Sums of squares for a spin-½ chain of period two with XZZ, XXZ, ZYY, XZ and YY terms

Each cell n ∈ ℤ has two spins ½, with Pauli matrices (Xₙ, Yₙ, Zₙ) and (X′ₙ, Y′ₙ, Z′ₙ), and

H = Σₙ [−X′ₙZₙ₊₁Z′ₙ₊₁ + 1.5 XₙX′ₙZₙ₊₁ − 2 (ZₙY′ₙYₙ₊₁ + X′ₙZₙ₊₁) + 0.5 YₙY′ₙ].

Bound the ground-state energy per cell, e, by writing H as a constant plus squares.

Bounds are rounded outwards (lower ones down, upper ones up). Gaps come from the printed numbers.

Term by term, e ≥ −7. Anticommuting terms do better, with a term shared among its translates where that helps: (−X′₁Z₂Z′₂ − 2X′₂Z₃)² = 5 and (−Z₁Y′₁Y₂ + 1.5X₂X′₂Z₃ − Z₂Y′₂Y₃)² = 4.25, which leaves 0.5Y₁Y′₁, so e ≥ −√5 − 0.5 − √4.25 ≥ −4.798.

A square A†A has a nonnegative mean, and a Pauli string's lies in [−1, 1]. Write ≃ for equality once summed over translates.
A = 11 + 2Y₁Y′₁ − 9X′₁Z₂ + 4X₂X′₂Z₃ has A†A = 222 + 44Y₁Y′₁ − 198X′₁Z₂ + 88X₂X′₂Z₃ + 16Y₁Y′₁X₂X′₂Z₃ ≃ 222 + 44Y₁Y′₁ − 198X′₁Z₂ + 88X₁X′₁Z₂ + 16Y₁Y′₁X₂X′₂Z₃.
B = 5 + Y₁Y′₁ − 4X′₁Z₂Z′₂ − 3Z₂Y′₂Y₃ has B†B = 51 + 10Y₁Y′₁ − 40X′₁Z₂Z′₂ − 30Z₂Y′₂Y₃ − 6Y₁Y′₁Z₂Y′₂Y₃ ≃ 51 + 10Y₁Y′₁ − 30Z₁Y′₁Y₂ − 40X′₁Z₂Z′₂ − 6Y₁Y′₁Z₂Y′₂Y₃.
C = 5 − Y₁Y′₁ − 3Z₁Y′₁Y₂ + 3X₂X′₂Z₃ − 3Z₂Y′₂Y₃ has C†C = 53 − 10Y₁Y′₁ − 30Z₁Y′₁Y₂ + 30X₂X′₂Z₃ − 30Z₂Y′₂Y₃ − 6Y₁Y′₁X₂X′₂Z₃ + 6Y₁Y′₁Z₂Y′₂Y₃ ≃ 53 − 10Y₁Y′₁ + 30X₁X′₁Z₂ − 60Z₁Y′₁Y₂ − 6Y₁Y′₁X₂X′₂Z₃ + 6Y₁Y′₁Z₂Y′₂Y₃.
The summand of H is then ≃ 0.00994 A†A + 0.025 B†B + 0.0208 C†C − 4.58408 + 0.02064 Y₁Y′₁ − 0.03188 X′₁Z₂ + 0.00128 X₁X′₁Z₂ − 0.002 Z₁Y′₁Y₂ − 0.03424 Y₁Y′₁X₂X′₂Z₃ + 0.0252 Y₁Y′₁Z₂Y′₂Y₃, so e ≥ −4.69932, after subtracting the sizes of the leftover strings.

A better choice:
D = 7 − 3X′₁Z₂ + 2X₁X′₁Z₂ − 2Z₁Y′₁Y₂ + 4X₂X′₂Z₃ has D†D = 82 − 12X₁ − 42X′₁Z₂ + 28X₁X′₁Z₂ − 28Z₁Y′₁Y₂ + 12Z₁Z′₁X₂ + 56X₂X′₂Z₃ ≃ 82 − 12X₁ − 42X′₁Z₂ + 84X₁X′₁Z₂ − 28Z₁Y′₁Y₂ + 12Z₁Z′₁X₂.
E = 11 + X₂ − 6Z₁Y′₁Y₂ − X′₁Z₂Z′₂ + 4X₂X′₂Z₃ − 7Z₂Y′₂Y₃ has E†E = 224 + 22X₂ + 8X′₂Z₃ − 132Z₁Y′₁Y₂ − 22X′₁Z₂Z′₂ + 88X₂X′₂Z₃ − 154Z₂Y′₂Y₃ + 12Z₁Z′₁X₂Z′₂ + 8X′₁Y₂Y′₂Z₃ ≃ 224 + 22X₁ + 8X′₁Z₂ + 88X₁X′₁Z₂ − 286Z₁Y′₁Y₂ − 22X′₁Z₂Z′₂ + 12Z₁Z′₁X₂Z′₂ + 8X′₁Y₂Y′₂Z₃.
F = 11 − 4Z′₁ + 3Y₁Y′₁ − 8X′₁Z₂ + Z₁Y′₁Y₂ − 4X′₁Z₂Z′₂ has F†F = 227 − 88Z′₁ + 64Z′₂ + 66Y₁Y′₁ − 176X′₁Z₂ + 22Z₁Y′₁Y₂ − 16Z₁Z′₁X₂ − 88X′₁Z₂Z′₂ − 8Z₁Z′₁X₂Z′₂ ≃ 227 − 24Z′₁ + 66Y₁Y′₁ − 176X′₁Z₂ + 22Z₁Y′₁Y₂ − 16Z₁Z′₁X₂ − 88X′₁Z₂Z′₂ − 8Z₁Z′₁X₂Z′₂.
G = 1 + Z′₂ − X′₁Z₂ − X′₁Z₂Z′₂ has G†G = 4 + 4Z′₂ − 4X′₁Z₂ − 4X′₁Z₂Z′₂ ≃ 4 + 4Z′₁ − 4X′₁Z₂ − 4X′₁Z₂Z′₂.
J = 1 − 3X₂ − X′₁Z₂ − Z₁Y′₁Y₂ + 3X′₁Z₂Z′₂ + 4X₂X′₂Z₃ has J†J = 37 − 6X₂ − 6Z′₂ − 2X′₁Z₂ − 24X′₂Z₃ − 2Z₁Y′₁Y₂ + 2Z₁Z′₁X₂ + 6X′₁Z₂Z′₂ + 8X₂X′₂Z₃ − 6Z₁Z′₁X₂Z′₂ − 24X′₁Y₂Y′₂Z₃ ≃ 37 − 6X₁ − 6Z′₁ − 26X′₁Z₂ + 8X₁X′₁Z₂ − 2Z₁Y′₁Y₂ + 2Z₁Z′₁X₂ + 6X′₁Z₂Z′₂ − 6Z₁Z′₁X₂Z′₂ − 24X′₁Y₂Y′₂Z₃.
The summand of H is then ≃ 0.0108 D†D + 0.0065 E†E + 0.00764 F†F + 0.049 G†G + 0.0022 J†J − 4.35328 − 0.0002 X₁ + 0.00056 Z′₁ − 0.00424 Y₁Y′₁ − 0.00056 X′₁Z₂ + 0.0032 X₁X′₁Z₂ − 0.00228 Z₁Y′₁Y₂ − 0.01176 Z₁Z′₁X₂ − 0.00188 X′₁Z₂Z′₂ − 0.00368 Z₁Z′₁X₂Z′₂ + 0.0008 X′₁Y₂Y′₂Z₃, so e ≥ −4.38244, after subtracting the sizes of the leftover strings.

Matrix-product states of bond dimension χ give e ≤ −3.762 (χ = 2), −3.826 (χ = 4) and −3.837 (χ = 8 to 32). From its unrounded means, the best has ⟨D†D⟩ = 10.2, ⟨E†E⟩ = 28.233, ⟨F†F⟩ = 24.84, ⟨G†G⟩ = 0.47 and ⟨J†J⟩ = 9.2. With their weights these contribute 0.110 + 0.184 + 0.190 + 0.023 + 0.020 = 0.527 to its excess of about 0.545 over −4.38244, and the leftover strings the rest. The best product state found has −2.537, which puts the correlation energy at about 1.300. Gaps to −3.837 below are fractions of that.

A semidefinite program finds the best squares built from all strings, of limited length, in a window of sites (ordered 1, 1′, 2, …), with leftover terms of H bounded by their size:

most factors | most sites spanned | window | strings | e ≥ | gap | time
1 | 1 | 4 | 13 | −7 | 243% | 0.02 s
1 | 1 | 12 | 37 | −7 | 243% | 0.03 s
2 | 2 | 4 | 40 | −5.247 | 108% | 0.03 s
2 | 2 | 10 | 112 | −4.493 | 50% | 0.8 s
2 | 3 | 6 | 100 | −4.198 | 28% | 0.4 s
3 | 3 | 4 | 112 | −4.419 | 45% | 0.2 s
3 | 3 | 6 | 208 | −3.943 | 8.2% | 4 s
2 | 3 | 10 | 184 | −4.183 | 27% | 5 s

So −3.943 ≤ e ≤ −3.837. The lower bound comes from the row (3, 3, 6), by a separate certificate that is not printed. The row (2, 3, 6) falls from −4.198 to −4.260 when the squares may not use ZₙY′ₙ anywhere, −4.255 without Zₙ, −4.247 without Yₙ, −4.242 without ZₙZ′ₙ, −4.226 without Y′ₙYₙ₊₁, −4.220 without ZₙX′ₙ, −4.215 without ZₙZₙ₊₁ and −4.211 without X′ₙ. Other strings, which it uses no more than these, were not tested.

uncertified mean | best row's optimum | trial state
X′ₙZₙ₊₁Z′ₙ₊₁ | 0.403 | 0.406
XₙX′ₙZₙ₊₁ | −0.383 | −0.371
ZₙY′ₙYₙ₊₁ | 0.605 | 0.551
X′ₙZₙ₊₁ | 0.841 | 0.868
YₙY′ₙ | −0.144 | −0.074
Xₙ | −0.327 | −0.356
Z′ₙ | 0.342 | 0.391
ZₙZ′ₙXₙ₊₁ | 0.618 | 0.581
ZₙZ′ₙXₙ₊₁Z′ₙ₊₁ | 0.315 | 0.283